Temple and Lehmann bounds for a Navarro–Frenk–White halo in the s wave

In the continuum in three dimensions, H = −½∇² + V(r) (ħ = 1, unit mass), with V(r) = −0.5 ln(1 + r)/r. Bound the lowest level E with ℓ = 0, using N-term polynomials in r times r e^(−0.3r) or in r² times r e^(−0.035r²) as reduced radial functions. Errors are relative to the binding energy.

Bounds are rounded outwards (lower ones down, upper ones up), and Temple's parameter ρ is rounded down. Errors and the gap come from the printed numbers.

Temple's bound, E ≥ ⟨H⟩ − σ²/(ρ − ⟨H⟩) with σ² = ⟨H²⟩ − ⟨H⟩², follows from (H − E)(H − ρ) ≥ 0. It needs a ρ above ⟨H⟩ and no higher than the rest of this sector's spectrum. Interval arithmetic shows V ≥ −0.06428 − 0.59/r. That Coulomb potential, a constant plus ½[−b/r] with b = 1.18, adds ½[−b²/(2n + 2)²] to that constant for n nodes. It therefore has its second level at −0.06428 + ½[−(1.18/4)²] ≈ −0.10779, so take ρ = −0.108. For reference, node counting gives −0.157175005 < E < −0.157175004. The tables give the N-term Ritz upper bound, that state's variance and Temple bound, and Lehmann's lower bound. Brackets give errors from the middle of the node count's interval.

For u = r e^(−0.3r), Hu/u = 0.3/r − 0.045 − 0.5 ln(1 + r)/r. ⟨1/r⟩ = 0.3 and ⟨ln(1 + r)/r⟩ ≈ 0.399352, so ⟨H⟩ ≈ −0.154676. The square is 0.09/r² − 0.027/r + 0.002025 + 0.25 ln²(1 + r)/r² − 0.3 ln(1 + r)/r² + 0.045 ln(1 + r)/r, so ⟨H²⟩ ≈ 0.01620000 − 0.00810000 + 0.00202500 + 0.04361892 − 0.04470841 + 0.01797084 ≈ 0.0270064 and σ² ≈ 0.003082. Temple subtracts 0.003082/0.04668 ≈ 0.06602.
With u normalized and ru added, the matrices of 1, H and H² are S ≈ [[1, 5], [5, 33.3333]], H ≈ [[−0.154676, −0.765101], [−0.765101, −4.35932]] and G ≈ [[0.0270064, 0.106809], [0.106809, 0.65919]]. From the unrounded entries, Ritz's equation is λ² + 0.223702λ + 0.0106684 ≈ 0. Lehmann's bound, the best Temple bound in the span, is the root below ρ of det(G − ρH − λ(H − ρS)), here λ² − 0.376278λ − 0.0890469 ≈ 0.
N | Ritz | its σ² | its Temple bound | Lehmann
1 | −0.1546 (1.6%) | 0.00308 | −0.221 (41%) | −0.221 (41%)
2 | −0.1547 (1.6%) | 0.00371 | −0.235 (50%) | −0.1647 (4.8%)
3 | −0.15636 (0.52%) | 0.00115 | −0.181 (15%) | −0.1604 (2.1%)
4 | −0.15704 (0.086%) | 0.000200 | −0.1612 (2.6%) | −0.15784 (0.42%)
6 | −0.15717441 (0.00038%) | 1.70×10⁻⁶ | −0.157209 (0.022%) | −0.1571813 (0.0040%)
8 | −0.1571749962 (5.3×10⁻⁶%) | 1.98×10⁻⁷ | −0.1571791 (0.0026%) | −0.1571764 (0.00089%)
At N = 8 (1.6 s), the Ritz state's innermost 1% of probability carries 97% of σ², and its outermost 1% carries under 1%. The node count's ρ = −0.0884 would take Lehmann's bound to −0.15717597 (0.00061%).

For u = r e^(−0.035r²), Hu/u = 0.105 − 0.00245r² − 0.5 ln(1 + r)/r. ⟨r²⟩ = 150/7 ≈ 21.42857 and ⟨ln(1 + r)/r⟩ ≈ 0.4135070, so ⟨H⟩ ≈ −0.1542535. The square is 0.011025 − 0.0005145r² + 0.0000060025r⁴ + 0.25 ln²(1 + r)/r² − 0.105 ln(1 + r)/r + 0.00245r ln(1 + r), so ⟨H²⟩ ≈ 0.01102500 − 0.01102500 + 0.00459375 + 0.04511699 − 0.04341823 + 0.01826031 ≈ 0.0245528 and σ² ≈ 0.0007587. Temple subtracts 0.0007587/0.04625 ≈ 0.01640.
Adding r²u gives S ≈ [[1, 21.4286], [21.4286, 765.306]], H ≈ [[−0.154253, −3.35159], [−3.35159, −89.443]] and G ≈ [[0.0245528, 0.537856], [0.537856, 13.3859]]. From the unrounded entries, Ritz's equation is λ² + 0.208591λ + 0.00837483 ≈ 0. Lehmann's is λ² + 0.182368λ + 0.00200052 ≈ 0.
N | Ritz | its σ² | its Temple bound | Lehmann
1 | −0.1542 (1.9%) | 0.000759 | −0.171 (8.8%) | −0.171 (8.8%)
2 | −0.1543 (1.8%) | 0.000759 | −0.171 (8.8%) | −0.171 (8.8%)
3 | −0.15671 (0.30%) | 0.000291 | −0.1627 (3.5%) | −0.1622 (3.2%)
4 | −0.15674 (0.28%) | 0.000272 | −0.1624 (3.3%) | −0.1619 (3.0%)
6 | −0.15704 (0.086%) | 0.000137 | −0.1599 (1.7%) | −0.1597 (1.6%)
8 | −0.157119 (0.036%) | 0.0000822 | −0.1588 (1.0%) | −0.1587 (0.97%)
At N = 8 (1.8 s), the Ritz state's innermost 1% of probability carries 47% of σ², and its outermost 1% carries 4%.

With ρ = −0.108, the tables give at best −0.1571764 ≤ E ≤ −0.1571749962, a gap of 0.00089%.